Onsager's bound for 67 line charges in a round harmonic trap

67 classical line charges (or point vortices) move in a plane: 50 of kind A (charge q = 1, stiffness s = 1), 8 of kind B (charge q = 2, stiffness s = 3), 3 of kind C (charge q = 2, stiffness s = 6) and 6 of kind D (charge q = 2, stiffness s = 8). A pair at distance r has the energy −qq′ ln r, and the trap gives each particle qsρ²/2, where ρ is its distance from the centre. Enclose the lowest energy E₀.

Bounds are rounded outwards (lower ones down, upper ones up). Percentage gaps come from the printed bounds.

Onsager's idea is to smear each charge over a disc of radius a. By Newton's theorem that can only lower the repulsions, and it adds the self-energy q²(1/8 − ½ ln a). The result is a charged fluid, whose energy is convex in its density, so it can't lie below the fluid's equilibrium.

The fluid. A layer that encloses the charge y balances at ρ² = y/s, and adds (y/2)(1 − ln(y/s)) per unit charge, whose integral is y²(3/8 − ¼ ln(y/s)). Stiffer kinds lie inside, with empty gaps between them.
kind | y | ρ | energy
D | 0 to 12 | 0 to 1.225 | 39.40
C | 12 to 18 | 1.414 to 1.732 | 3.47
B | 18 to 34 | 2.449 to 3.367 | −244.49
A | 34 to 84 | 5.831 to 9.165 | −4584.34
The total is −4785.96.

Smearing also raises a particle's trap energy by (1/4)qsa². The two costs are least at a² = q/s, when the disc has the fluid's density, and then total q²(3/8 − ½ ln a). The table uses the unrounded a.
kind | a | cost each | cost in all
A | 1 | 0.375 | 18.75
B | 0.8165 | 1.90547 | 15.24
C | 0.5774 | 2.59861 | 7.80
D | 0.5 | 2.88629 | 17.32
Subtracting 59.11 gives E₀ ≥ −4845.07.

The best of 300 numerical descents gives −4845.07 ≤ E₀ ≤ −4839.84. Its particles lie at these ρ:
kind | fluid | crystal | 2a | median distance to the nearest particle of any kind
A | 5.83–9.17 | 22 at 6.64–6.70, 28 at 8.33–8.35 | 2.00 | 1.74
B | 2.45–3.37 | 8 at 2.84–2.91 | 1.63 | 1.75
C | 1.41–1.73 | 3 at 1.45–1.46 | 1.15 | 1.01
D | 0.00–1.22 | 1 at 0.04, 5 at 0.84–1.06 | 1.00 | 0.87

Overlapping discs account for 0.8% of the gap (uncertified, from unrounded values): 80 AA pairs within 2.00, the closest at 1.69 (0.5%); 6 CD pairs within 1.08, the closest at 1.01 (under 0.1%) and 6 DD pairs within 1.00, the closest at 0.87 (0.3%). The rest is the smeared crystal's energy above the fluid's. Relative to Σq² = 118, the gap is 4.4%. Other shapes, each at its best size, do no better:
smearing | lower bound | gap
hollow rings | −4850.8 | 9.3%
Gaussian clouds | −4847.35 | 6.4%
discs of one radius, 0.716 | −4849.9 | 8.5%